# Turning a rounded numerical certificate into a proof: the out-of-plane π electrons of isocyanic acid

Isocyanic acid (CHNO, SMILES N=C=O). Bond lengths in Å: N–C 1.19; C–O 1.15. We keep 4 electrons in 3 atom-centred combinations of RHF/6-31G* orbitals, and freeze the other 18. They are 1 = p(N), 2 = p(C), 3 = p(O).

H = Σ h_pq E_pq + ½ Σ (pq|rs) (E_pq E_rs − δ_qr E_ps), where E_pq = a†_p↑ a_q↑ + a†_p↓ a_q↓. It is defined by these rounded integrals, in millihartree, with h_pq = h_qp and (pq|rs) = (qp|rs) = (rs|pq). Any others are zero.
h11 = −1486, h22 = −1553, h33 = −1734, h12 = −168, h13 = 27, h23 = −182
(11|11) = 713, (11|22) = 378, (11|33) = 224, (22|22) = 666, (22|33) = 393, (33|33) = 819
(12|12) = 7, (13|13) = 2, (23|23) = 7
(11|12) = −6, (11|13) = 13, (11|23) = −12, (22|12) = −7, (22|13) = −4, (22|23) = −2, (33|12) = −15, (33|13) = 14, (33|23) = −4
(12|13) = −2, (12|23) = −2, (13|23) = −2

Proved bounds are rounded outwards, and the gaps between them come from the printed numbers. Means, estimates and other approximate numbers below are rounded one at a time, so a list of them can miss its exact total in the last digit, and one that shows as zero may just be small.

Let E be the lowest energy of 4 electrons with total spin 0. A numerical solver can find a sum of squares that nearly equals H − L, but its output is inexact, so it proves nothing as it stands. The aim is to repair it while giving up as little of L as possible. We keep very few digits here, so that the cost of each step shows.

## A trial state

H is small enough to diagonalize numerically, so we use the ground state and its energy to choose a short trial state, allowing up to nine configurations and 30 determinants in all. For an upper bound, mix these configurations, where |↑↓2⟩ means a†_1↑ a†_2↓ a†_3↑ a†_3↓ acting on the vacuum, and so on:
φ1 = |↑↓2⟩ − |↓↑2⟩
φ2 = |202⟩
φ3 = |2↑↓⟩ − |2↓↑⟩
φ4 = |↑2↓⟩ − |↓2↑⟩
φ5 = |022⟩
φ6 = |220⟩
The determinant |↑↓2⟩ has the energy −1486 − 1553 − 2·1734 + 819 + 378 + 2·224 + 2·393 − 2 − 7 = −4085. By the Slater–Condon rules, the lower triangle of ⟨φi|H + 4085|φj⟩ is
φ1: 14
φ2: −404, 69
φ3: −108, −416, 268
φ4: 392, 4, 384, 358
φ5: −406, 7, 4, 70, 554
φ6: 4, 7, −412, 68, 2, 884
Take ψ = 39 φ1 + 50 φ2 + 30 φ3 − 21 φ4 + 16 φ5 + 10 φ6. Then ⟨ψ|H + 4085|ψ⟩ = −4191248 and ⟨ψ|ψ⟩ = 8580, so E ≤ −4085 − 4191248/8580 ≤ −4573.4.

## The solver's answer

Let e_pqrs = E_pq E_rs − δ_qr E_ps, n_p = E_pp and T_pq = E_pq + E_qp, with numbers in place of subscripts, as in e1123, let N count the electrons, and let S² be the square of their total spin. P_pp = a_p↓ a_p↑ and P_pq = a_q↓ a_p↑ + a_p↓ a_q↑ remove singlet pairs. R_pq = (√2 a_q↑ a_p↑, a_q↓ a_p↑ + a_q↑ a_p↓, √2 a_q↓ a_p↓) removes a triplet pair. S_pq = ½ a_p† σ a_q, with σ the Pauli matrices, is a spin vector. Products of vectors are summed over their components. We give the solver a small penalty, refined over three runs, that favours using fewer operators. The solver says that H − L ≈ Σ G_XY X†Y + Z, with L = −4573.6, where
Z = (N − 4)(−942 + 267 n1 + 322 n2 + 175 n3 − 22 T12 + 79 T13 − 11 T23) + 75 S²
vanishes on the states in question. G should be positive semidefinite, which would make the first part a sum of squares. It has these blocks, shown by their lower triangles.

Block 1:
P11†: 214
P22†: 9, 0
P33†: 340, 14, 540
P12†: 44, 2, 70, 9
P13†: −55, −2, −88, −11, 14
P23†: 23, 1, 36, 5, −6, 2

Block 2:
n1: 44
E12: −57, 75
E13: 37, −41, 54
E21: 17, −29, −9, 40
n2: −47, 60, −37, −35, 69
E23: 27, −30, 39, −1, −34, 30
E31: −2, −9, −44, 60, −27, −22, 110
E32: −4, 3, −9, −21, 39, −18, −35, 61
n3: 2, −3, 0, 17, −23, 6, 30, −35, 21

Block 3:
S11: 8
S12: −29, 121
S13: 31, −104, 140
S21: 15, −37, 82, 61
S22: −3, 16, −8, 1, 3
S23: 13, −39, 65, 43, −2, 32
S31: 29, −73, 167, 126, 2, 88, 258
S32: −5, 7, −33, −29, −2, −19, −60, 15
S33: 1, −4, 4, 2, 0, 2, 4, −1, 0

## What is wrong with it

First, the identity isn't exact. To find the error ε = H − L − Z − Σ G X†Y, put everything in normal order, using
P_pr†P_qs = e_pqrs + e_psrq, halved for each P with two equal indices
E_qp†E_rs = e_pqrs + δ_qr E_ps
S_qp†S_rs = ¾ δ_qr E_ps − ¼ e_pqrs − ½ e_psrq
The adjoints of P and R give the same two-electron terms, along with one-electron terms and constants from their commutators. An operator and its adjoint have the same mean in a real state, so we count them together. For example, here are a few coefficients in H, less those in Z and in each block that has them:
e1112: −12 + 44 − 88 + 80 − 21 = 3
e1122: 378 − 551.5 − 9 + 94 + 89.5 = 1
e1133: 224 − 404.5 − 14 − 4 + 199.5 = 1
e1322: −8 − 158 − 10 + 128 + 47 = −1
e2332: 7 + 75 − 2 − 91 + 11.75 = 0.75
Altogether,
ε = 1.6 − 1.5 E11 − 2 E12 + 3 E13 + 0.5 E22 + 2.5 E23 − 1.25 E33 + 0.75 e1111 + 3 e1112 − 2 e1113 + e1122 + e1133 + 0.5 e1212 − 0.5 e1213 + 0.5 e1221 + 1.5 e1222 + e1223 − e1231 + 2 e1233 + 0.5 e1313 − e1322 + 0.5 e1323 − 0.5 e1331 + 0.5 e1332 − 2 e1333 + 0.5 e2222 + e2233 + 0.5 e2323 + 0.75 e2332 + 1.5 e2333 − 0.25 e3333

Second, an optimal G has eigenvalues at zero, and rounding pushes some of them below it. The blocks' lowest eigenvalues, rounded down and checked exactly, are −0.98, −1.51 and −0.88.

## The crudest repair

The mean of each E is at most 2 in size, and that of each e at most 4. Adding up the sizes of the coefficients gives ε ≥ 1.6 − 2·10.75 − 4·24.25 = −116.9. A block whose lowest eigenvalue is −η is at least −η Σ X†X, and each X†X is at most its largest eigenvalue:
block 1: Σ X†X ≤ 1 + 1 + 1 + 2 + 2 + 2 = 9
block 2: Σ X†X ≤ 4 + 2 + 2 + 2 + 4 + 2 + 2 + 2 + 4 = 24
block 3: Σ X†X ≤ 0.75 + 1.5 + 1.5 + 1.5 + 0.75 + 1.5 + 1.5 + 1.5 + 0.75 = 11.25
So E ≥ −4573.6 − 116.9 − 9·0.98 − 24·1.51 − 11.25·0.88 = −4745.46.

## Using the number of pairs

That allows every term of ε to be as bad as the limits of 2 and 4 permit, all at once, although its mean in ψ is only about 10.9. A better way is to treat ε like a Hamiltonian. For a fixed number of particles it is a constant plus a sum over pairs, with its one-particle part shared among each particle's partners. So it is at least that constant, plus the number of singlet pairs times the lowest singlet eigenvalue of that two-particle matrix, and the same for triplets. Here the electrons form 3 singlet and 3 triplet pairs, and the 2 holes 1 and 0. With the eigenvalues rounded down,
by electrons, ε ≥ 1.6 − 3·2.62 − 3·0.61 = −8.09
by holes, ε ≥ 9.6 − 11.63 = −2.03

The same method applies to the sum of the terms −η Σ X†X, whose mean in ψ is about −22.4. By electrons, it is at least −8.82 − 3·6.04 + 3·1.08 = −23.7. By holes, it is at least −18.12 − 4.6 = −22.72. So E ≥ −4573.6 − 2.03 − 22.72 = −4598.35.

## Letting the pair blocks absorb the errors

An error only matters in the directions where G is nearly zero. Elsewhere G can absorb it for nothing. The blocks of P and R are themselves a two-particle matrix for electrons, and those of their adjoints are one for holes. So add ε, and the terms −η Σ X†X of all the other blocks, to one of these before taking its lowest eigenvalues.
With block 1, by holes, the sum is at least −8.52 − 13.69 = −22.21.
So E ≥ −4573.6 − 22.21 = −4595.81.

## Raising only the cheap diagonal entries

Adding η to every diagonal entry of a block costs η times the mean of Σ X†X. It may be cheaper to raise only the entries that its negative directions need, and among those to prefer an X†X with a small mean in ψ.
In block 2 the means are about 2.51, 0.87, 0.62, 1.50, 1.14, 1.36, 0.44, 0.55 and 3.02. Adding 1.2 for n1, 0.4 for E12, 1 for E13, 2.4 for E21, 1.9 for n2, 1.5 for E23, 0.7 for E32 and 1.1 for n3 makes it positive.
In block 3 the means are about 0.34, 0.12, 0.31, 0.59, 0.42, 0.70, 0.17, 0.09 and 0.23. Adding 0.6 for S11, 0.8 for S13, 0.8 for S21, 0.9 for S22, 0.5 for S23, 1.6 for S31, 0.5 for S32 and 1.5 for S33 makes it positive.
With these in place of the terms in η, the sum by holes is at least −7.2 − 12.68 = −19.88. So E ≥ −4573.6 − 19.88 = −4593.48.

## Writing out the squares instead

Another way to make a block positive is to write it as explicit squares. Complete the square on its largest diagonal entry, round the coefficients, and repeat until only rounding errors are left. Squares are positive however they are rounded, and what is left of the block joins ε.
block 2: 110|E31 − 0.02 n1 − 0.08 E12 − 0.4 E13 + 0.55 E21 − 0.25 n2 − 0.2 E23 − 0.32 E32 + 0.27 n3|² + 74.3|E12 − 0.77 n1 − 0.6 E13 − 0.33 E21 + 0.78 n2 − 0.43 E23 − 0.01 n3|² + 49.7|E32 − 0.09 n1 − 0.46 E13 − 0.03 E21 + 0.61 n2 − 0.5 E23 − 0.51 n3|²
block 3: 258|S31 + 0.11 S11 − 0.28 S12 + 0.65 S13 + 0.49 S21 + 0.01 S22 + 0.34 S23 − 0.23 S32 + 0.02 S33|² + 101|S12 − 0.21 S11 − 0.57 S13 − 0.02 S21 + 0.17 S22 − 0.14 S23 − 0.1 S32 − 0.03 S33|²
With no terms in η, the sum by holes is then at least 1.58012 − 12.45 = −10.86988. So E ≥ −4573.6 − 10.86988 = −4584.46988.

## What each repair costs

| repair | loss from L, in millihartree |
| --- | --- |
| adding up the sizes | 172 |
| counting pairs | 24.8 |
| absorbing the errors | 22.2 |
| raising only the cheap entries | 19.9 |
| writing out the squares | 10.9 |

## Result

So, rounding outwards, −4584.5 ≤ E ≤ −4573.4 is proved for this Hamiltonian. The window is 11.1 millihartree wide. Diagonalizing in floating point gives E ≈ −4573.6, which isn't part of the proof.

# The same method for the out-of-plane π electrons of isocyanic acid with its N–C bond stretched to 2.30 Å

Isocyanic acid (CHNO, SMILES N=C=O), with its N–C bond stretched from 1.19 to 2.30 Å. Bond lengths in Å: C–O 1.15. We keep 4 electrons in 3 atom-centred combinations of RHF/6-31G* orbitals, and freeze the other 18. They are 1 = p(N), 2 = p(C), 3 = p(O).

H = Σ h_pq E_pq + ½ Σ (pq|rs) (E_pq E_rs − δ_qr E_ps), where E_pq = a†_p↑ a_q↑ + a†_p↓ a_q↓. It is defined by these rounded integrals, in millihartree, with h_pq = h_qp and (pq|rs) = (qp|rs) = (rs|pq). Any others are zero.
h11 = −1412, h22 = −1176, h33 = −1529, h12 = −14, h13 = 4, h23 = −179
(11|11) = 665, (11|22) = 218, (11|33) = 151, (22|22) = 640, (22|33) = 391, (33|33) = 832
(12|12) = 1, (23|23) = 7
(11|12) = −3, (11|13) = 4, (11|23) = −4, (22|12) = −8, (22|13) = −1, (33|12) = −6, (33|13) = 2, (33|23) = −11

Let E be the lowest energy of 4 electrons with total spin 0.

## A trial state

H is small enough to diagonalize numerically, so we use the ground state and its energy to choose a short trial state, allowing up to nine configurations and 30 determinants in all. For an upper bound, mix these configurations, where |2↑↓⟩ means a†_1↑ a†_1↓ a†_2↑ a†_3↓ acting on the vacuum, and so on:
φ1 = |2↑↓⟩ − |2↓↑⟩
φ2 = |202⟩
φ3 = |220⟩
φ4 = |↑↓2⟩ − |↓↑2⟩
φ5 = |↑2↓⟩ − |↓2↑⟩
The determinant |2↑↓⟩ has the energy −2·1412 − 1176 − 1529 + 665 + 2·218 + 2·151 + 391 − 1 = −3736. By the Slater–Condon rules, the lower triangle of ⟨φi|H + 3736|φj⟩ is
φ1: 14
φ2: −396, −45
φ3: −374, 7, 735
φ4: −18, −58, 0, 436
φ5: 62, 0, 12, 388, 888
Take ψ = 36 φ1 + 50 φ2 + 12 φ3 + 4 φ4 − 3 φ5. Then ⟨ψ|H + 3736|ψ⟩ = −1765836 and ⟨ψ|ψ⟩ = 5286, so E ≤ −3736 − 1765836/5286 ≤ −4070.0.

## The solver's answer

The solver says that H − L ≈ Σ G_XY X†Y + Z, with L = −4070.2, where
Z = (N − 4)(−902 + 93 n1 + 235 n2 + 288 n3 − 12 T12 + 3 T13 − 36 T23) + 5 S²
vanishes on the states in question. G should be positive semidefinite, which would make the first part a sum of squares. It has these blocks, shown by their lower triangles.

Block 1:
P11†: 319
P22†: 4, 0
P33†: 1, 0, 0
P12†: 8, 0, 0, 0
P13†: 5, 0, 0, 0, 0

Block 2:
R12†: 1
R13†: 0, 0
R23†: −4, −2, 23

Block 3:
n1: 84
E12: −7, 5
E13: 3, 2, 2
E21: 9, −1, 0, 1
n2: −54, 13, −1, −9, 89
E23: −10, −2, −1, 0, −12, 7
E31: −8, −1, −1, 0, −1, 3, 1
E32: 42, 8, 3, 0, 47, −30, −12, 124
n3: −113, 1, −5, −8, 19, 31, 16, −132, 209

Block 4:
S11: 0
S12: 0, 1
S13: −1, −1, 3
S21: 0, 0, 0, 0
S22: 0, 0, 1, 0, 0
S23: −1, −2, 1, 0, 1, 6
S31: 0, −1, 0, 0, 0, 4, 2
S32: 4, 13, 4, −1, −2, −45, −29, 374
S33: −3, −7, 1, 1, 2, 25, 15, −193, 103

## What is wrong with it

First, the identity isn't exact. To find the error ε = H − L − Z − Σ G X†Y, put everything in normal order, using
P_pr†P_qs = e_pqrs + e_psrq, halved for each P with two equal indices
R_pr†R_qs = e_pqrs − e_psrq
For example, here are a few coefficients in H, less those in Z and in each block that has them:
e1113: 8 − 6 − 10 + 10 − 1.5 = 0.5
e1123: −8 + 72 − 64 + 0.5 = 0.5
e1233: −12 + 24 + 4 + 14 − 31 = −1
e1322: −2 − 6 − 8 + 4 + 13.5 = 1.5
e2332: 7 + 5 + 23 − 131 + 97 = 1
Altogether,
ε = −0.8 − 0.25 E11 + 3.5 E12 + E13 − 0.5 E23 + 0.25 E33 − 0.25 e1111 − 2 e1112 + 0.5 e1113 + 0.5 e1123 − 0.5 e1133 − e1212 + 0.5 e1213 + 1.25 e1221 − 0.5 e1223 − 1.5 e1231 − 0.5 e1232 − e1233 + e1313 + 1.5 e1322 + 0.25 e1331 + 2 e1332 − 0.25 e2222 + 0.5 e2223 + 0.5 e2233 − 0.5 e2323 + e2332

Second, an optimal G has eigenvalues at zero, and rounding pushes some of them below it. The blocks' lowest eigenvalues, rounded down and checked exactly, are −0.34, −0.35, −1.07 and −1.31.

## The crudest repair

Adding up the sizes of the coefficients gives ε ≥ −0.8 − 2·5.5 − 4·17.5 = −81.8. A block whose lowest eigenvalue is −η is at least −η Σ X†X, and each X†X is at most its largest eigenvalue:
block 1: Σ X†X ≤ 1 + 1 + 1 + 2 + 2 = 7
block 2: Σ X†X ≤ 6 + 6 + 6 = 18
block 3: Σ X†X ≤ 4 + 2 + 2 + 2 + 4 + 2 + 2 + 2 + 4 = 24
block 4: Σ X†X ≤ 0.75 + 1.5 + 1.5 + 1.5 + 0.75 + 1.5 + 1.5 + 1.5 + 0.75 = 11.25
So E ≥ −4070.2 − 81.8 − 7·0.34 − 18·0.35 − 24·1.07 − 11.25·1.31 = −4201.0975.

## Using the number of pairs

That allows every term of ε to be as bad as the limits of 2 and 4 permit, all at once, although its mean in ψ is only about −2.2. A better way is to treat ε like a Hamiltonian. Here the electrons form 3 singlet and 3 triplet pairs, and the 2 holes 1 and 0. With the eigenvalues rounded down,
by electrons, ε ≥ −0.8 − 3·1.77 − 3·2.2 = −12.71
by holes, ε ≥ −6.8 − 1.19 = −7.99

The same method applies to the sum of the terms −η Σ X†X, whose mean in ψ is about −16.9. By electrons, it is at least −8.68 − 3·3 − 3·0.16 = −18.16. By holes, it is at least −12.84 − 4.61 = −17.45. So E ≥ −4070.2 − 7.99 − 17.45 = −4095.64.

## Letting the pair blocks absorb the errors

The blocks of P and R are themselves a two-particle matrix for electrons, and those of their adjoints are one for holes. So add ε, and the terms −η Σ X†X of all the other blocks, to one of these before taking its lowest eigenvalues.
With blocks 1 and 2, by holes, the sum is at least −19.64 − 5.04 = −24.68.
So E ≥ −4070.2 − 24.68 = −4094.88.

## Raising only the cheap diagonal entries

In block 3 the means are about 3.97, 0.02, 0.01, 1.45, 0.62, 1.93, 0.55, 1.04 and 2.41. Adding 0.4 for E12, 1.5 for E21, 1 for E23, 2.4 for E31 and 0.4 for E32 makes it positive.
In block 4 the means are about 0.01, 0.00, 0.00, 1.08, 0.37, 0.71, 0.41, 0.04 and 0.37. Adding 1.6 for S11, 1.4 for S12, 3.2 for S13, 0.4 for S21, 0.9 for S22, 1.6 for S23 and 1.3 for S31 makes it positive.
With these in place of the terms in η, the sum by holes is at least −6.8 − 8.96 = −15.76. So E ≥ −4070.2 − 15.76 = −4085.96.

## Writing out the squares instead

block 3: 209|n3 − 0.54 n1 − 0.02 E13 − 0.04 E21 + 0.09 n2 + 0.15 E23 + 0.08 E31 − 0.63 E32|² + 87.3|n2 − 0.5 n1 + 0.15 E12 − 0.01 E13 − 0.09 E21 − 0.17 E23 − 0.03 E31 + 0.67 E32|² + 3.04|E12 − 0.15 n1 + 0.7 E13 + 0.06 E21 + 0.07 E23 − 0.2 E31 − 0.25 E32|² + 1.67|E32 + 0.02 n1 + 0.89 E13 + 0.03 E21 − 0.15 E23 + 0.08 E31|²
block 4: 374|S32 + 0.01 S11 + 0.03 S12 + 0.01 S13 − 0.01 S22 − 0.12 S23 − 0.08 S31 − 0.52 S33|² + 2.96|S13 − 0.35 S11 − 0.38 S12 + 0.35 S22 + 0.49 S23 + 0.1 S31 + 0.99 S33|²
With no terms in η, the sum by holes is then at least −3.266272 − 4.22 = −7.486272. So E ≥ −4070.2 − 7.486272 = −4077.686272.

## What each repair costs

| repair | loss from L, in millihartree |
| --- | --- |
| adding up the sizes | 131 |
| counting pairs | 25.4 |
| absorbing the errors | 24.7 |
| raising only the cheap entries | 15.8 |
| writing out the squares | 7.49 |

## Result

So, rounding outwards, −4077.7 ≤ E ≤ −4070.0 is proved for this Hamiltonian. The window is 7.7 millihartree wide. Diagonalizing in floating point gives E ≈ −4070.2, which isn't part of the proof.